Exactly solvable pieces for the spin-3/2 Heisenberg model on a six-coordinated tetragonal net, J = (1, 1/3, 1)

Spins 3/2 sit on an infinite six-coordinated tetragonal net. Its 3D cell has four sites (A1 to A4), and A4(0,0,1) is A4 shifted by (0,0,1) cells. Each cell's twelve bonds form three symmetry classes:
class 1, J₁ = 1: A1–A4, A1–A4(0,0,1), A2–A3, A2–A3(0,0,1) (making chains)
class 2, J₂ = 1/3: A1–A1(0,0,1), A2–A2(0,0,1), A3–A3(0,0,1), A4–A4(0,0,1) (making chains)
class 3, J₃ = 1: A1–A2, A1–A3(0,−1,−1), A2–A4(1,0,1), A3–A4(1,1,0) (making chains)
H = Σ J Sᵢ·Sⱼ counts each bond once, with ħ = 1. Bound the ground-state energy per site, e.

Decimal bounds are rounded outwards (lower ones down, upper ones up). Gaps and percentages come from the printed numbers.

Let cₖ be the mean of ⟨S·S⟩ over class k. The classes have 1, 1 and 1 bonds per site, so e = c₁ + (1/3)c₂ + c₃. An operator inequality on a small piece, averaged over its symmetry copies, constrains c₁, c₂ and c₃ in any state. Minimizing e under such constraints gives a lower bound. A piece's sites are numbered as listed, and a sum of spins shares its letter with its quantum number.

Single bonds allow −15/4 ≤ c₁, c₂, c₃ ≤ 9/4, so e ≥ −35/4, with the optimum c = (−15/4, −15/4, −15/4).

Stars.
(a) On the four-arm star {A1, A2, A4, A4(0,0,1), A3(0,−1,−1)}, K = S₂+S₃+S₄+S₅ and T = S₁+K give S₁·K = (1/2)T(T+1) − (1/2)K(K+1) − 15/8, with minimum −21/2 at (K, T) = (6, 9/2) (next −9 at (5, 7/2), then −15/2 at (4, 5/2)). Its bonds 1–3, 1–4 (class 1) and 1–2, 1–5 (class 3) give 2c₁ + 2c₃ ≥ −21/2, which the last optimum's −15 violates.
(b) On the six-arm star {A1, A2, A4, A1(0,0,1), A1(0,0,−1), A4(0,0,1), A3(0,−1,−1)}, K = S₂+…+S₇ and T = S₁+K give S₁·K = (1/2)T(T+1) − (1/2)K(K+1) − 15/8, with minimum −15 at (K, T) = (9, 15/2) (next −27/2 at (8, 13/2), then −12 at (7, 11/2)). Its bonds 1–3, 1–6 (class 1), 1–4, 1–5 (class 2) and 1–2, 1–7 (class 3) give 2c₁ + 2c₂ + 2c₃ ≥ −15, which the last optimum's −45/2 violates.
By (a) and (b), e = (1/3)(2c₁ + 2c₃) + (1/6)(2c₁ + 2c₂ + 2c₃) ≥ −7/2 − 5/2 = −6, now at c = (−3, −9/4, −9/4).

Simplices.
(c) On the triangle {A1, A4, A1(0,0,−1)}, T = S₁+S₂+S₃ gives S₁·S₂ + S₁·S₃ + S₂·S₃ = (1/2)T(T+1) − 45/8, with minimum −21/4 at T = 1/2 (next −15/4 at 3/2, then −5/4 at 5/2). Its bonds 1–2, 2–3 (class 1) and 1–3 (class 2) give 2c₁ + c₂ ≥ −21/4, which the last optimum's −33/4 violates.
The new optimum also rests on a piece of an earlier kind.
(d) On the two-arm star {A1, A2, A3(0,−1,−1)}, K = S₂+S₃ and T = S₁+K give S₁·K = (1/2)T(T+1) − (1/2)K(K+1) − 15/8, with minimum −6 at (K, T) = (3, 3/2) (next −9/2 at (2, 1/2), then −7/2 at (3, 5/2)). Its two bonds of class 3 give 2c₃ ≥ −6, which the last optimum's −9/2 satisfies.
By (d), (a) and (c), e = (1/3)(2c₃) + (1/6)(2c₁ + 2c₃) + (1/3)(2c₁ + c₂) ≥ −2 − 7/4 − 7/4 = −11/2, now at c = (−9/4, −3/4, −3).

Complete multipartite pieces gain nothing, as c = (−9/4, −3/4, −3) still satisfies both inequalities kept for these pieces: 2c₁ + 2c₂ ≥ −12, from equal weights on the square {A1, A4, A1(0,0,−1), A4(0,0,1)} (opposite corners first); and 2c₂ + 2c₃ ≥ −12, from equal weights on the square {A1, A2(0,0,1), A2, A1(0,0,1)} (opposite corners first).

Pieces with weighted inner bonds.
(e) On the 5-site piece {A1, A2, A3(0,−1,−1), A4, A4(0,0,1)}, K = S₄+S₅, L = S₂+S₃+K and T = S₁+L give 2S₁·L + S₄·S₅ = T(T+1) − L(L+1) + (1/2)K(K+1) − 15/2, with minimum −75/4 at (K, L, T) = (2, 5, 7/2) and (3, 6, 9/2) (next −71/4 at (1, 4, 5/2)). Its bonds 1–4, 1–5 (class 1), 4–5 (class 2) and 1–2, 1–3 (class 3), counted with their weights, give 4c₁ + c₂ + 4c₃ ≥ −75/4, which the last optimum's −87/4 violates.
(f) On the 5-site piece {A1, A2, A3(0,−1,−1), A4, A4(0,0,1)}, K = S₄+S₅, L = S₂+S₃+K and T = S₁+L give 4S₁·L + 3S₄·S₅ = 2T(T+1) − 2L(L+1) + (3/2)K(K+1) − 75/4, with minimum −153/4 at (K, L, T) = (1, 4, 5/2) and (2, 5, 7/2) (next −141/4 at (0, 3, 3/2) and (3, 6, 9/2)). Its bonds 1–4, 1–5 (class 1), 4–5 (class 2) and 1–2, 1–3 (class 3), counted with their weights, give 8c₁ + 3c₂ + 8c₃ ≥ −153/4, which the last optimum's −177/4 violates.
By (e) and (f), e = (1/12)(4c₁ + c₂ + 4c₃) + (1/12)(8c₁ + 3c₂ + 8c₃) ≥ −25/16 − 51/16 = −19/4, now at c = (−3/2, −3/4, −3).

Trial states give upper bounds.
Put A2 and A4 down and A1 and A3 up, reversing with each step along the first or second axis. Then 4 of 4, 0 of 4 and 4 of 4 bonds are antiparallel, so c = (−9/4, 9/4, −9/4) and e ≤ −15/4 = −3.75.
On each antiparallel bond, with i up and j down, now apply exp(−2iθ SˣᵢSʸⱼ), and write s = sin θ, u = cos θ. These gates commute, and a partner of spin S shortens a site's mean spin by u^(2S). Summing 2S over a site's partners gives m = 12. With g = uᵐ⁻¹, a gated bond's ⟨S·S⟩ is multiplied by gᵢgⱼ + s(gᵢ + gⱼ), and any other's by u^(2S) for each partner that its ends don't share:
  c₁ = −(9/4)u²² − (9/2)su¹¹
  c₂ = (9/4)u¹⁸
  c₃ = −(9/4)u²² − (9/2)su¹¹
At s = 0.1, c ≈ (−2.4403, 2.0554, −2.4403) and e ≤ −4.1954.

Each row keeps the pieces above it, except in the last column. Gaps run from the exact fractions above to the −4.1954 of the gated state, relative to its magnitude.
pieces added | inequalities kept for these pieces (the strongest for each left side) | e ≥ | gap | e ≥ from these and single bonds
single bonds | 6 | −8.7500 | 109% | −8.7500
stars | 16 | −6.0000 | 43% | −6.0000
simplices | 1 | −5.5000 | 31% | −6.7500
complete multipartite pieces | 2 | −5.5000 | 31% | −8.2500
pieces with weighted inner bonds | 86 | −4.7500 | 13% | −4.7500
The last column also rests on:
  for simplices, e = (1/3)c₁ + c₃ + (1/3)(2c₁ + c₂) ≥ −5/4 − 15/4 − 7/4 = −27/4
  for complete multipartite pieces, e = (2/3)c₁ + c₃ + (1/6)(2c₁ + 2c₂) ≥ −5/2 − 15/4 − 2 = −33/4
Of the inequalities kept in all rows together, 97 aren't printed above, as no bound in the table needs them.

So −4.7500 ≤ e ≤ −4.1954. The gated state leaves slack 1.2830 in (e) and 5.3714 in (f). Multiplied by 1/12 and 1/12, that is 19% and 81% of the gap of 0.5546. With e ≤ −4.1954, single bonds and the lettered inequalities force c₁ ≤ 0.055; −3.000 ≤ c₃ ≤ −1.195.

Varying J₂ alone also uses:
  2c₂ + 2c₃ ≥ −21/2, from equal weights on the four-arm star {A1, A2, A1(0,0,1), A1(0,0,−1), A3(0,−1,−1)}
  4c₁ + 7c₂ ≥ −93/4, from weights 3 (4–5) and 2 (1–2, 1–3, 1–4, 1–5) on the 5-site piece {A1, A1(0,0,1), A1(0,0,−1), A4, A4(0,0,1)}
  4c₁ + 7c₂ + 4c₃ ≥ −129/4, from weights 3 (6–7) and 2 (1–2, 1–3, 1–4, 1–5, 1–6, 1–7) on the 7-site piece {A1, A2, A1(0,0,1), A1(0,0,−1), A3(0,−1,−1), A4, A4(0,0,1)}
  14c₁ + 8c₂ + 8c₃ ≥ −105/2, from weights 4 (1–2, 1–3, 1–4, 1–5, 1–6, 1–7) and 3 (4–5, 6–7) on the 7-site piece {A1, A2, A3(0,−1,−1), A4, A1(0,0,−1), A1(0,0,1), A4(0,0,1)}
The bound is then a broken line:
J₂ | optimal c | e ≥
0 to 1/4 | (−3, 9/4, −9/4) | −21/4 + (9/4)J₂
1/4 to 3/8 | (−3/2, −3/4, −3) | −9/2 − (3/4)J₂
3/8 to 4/7 | (−57/44, −57/44, −3) | −189/44 − (57/44)J₂
4/7 to 1 | (−3/4, −9/4, −3) | −15/4 − (9/4)J₂
1 to 7/4 | (−3/4, −11/4, −5/2) | −13/4 − (11/4)J₂
7/4 to 2 | (−9/16, −3, −9/4) | −45/16 − 3J₂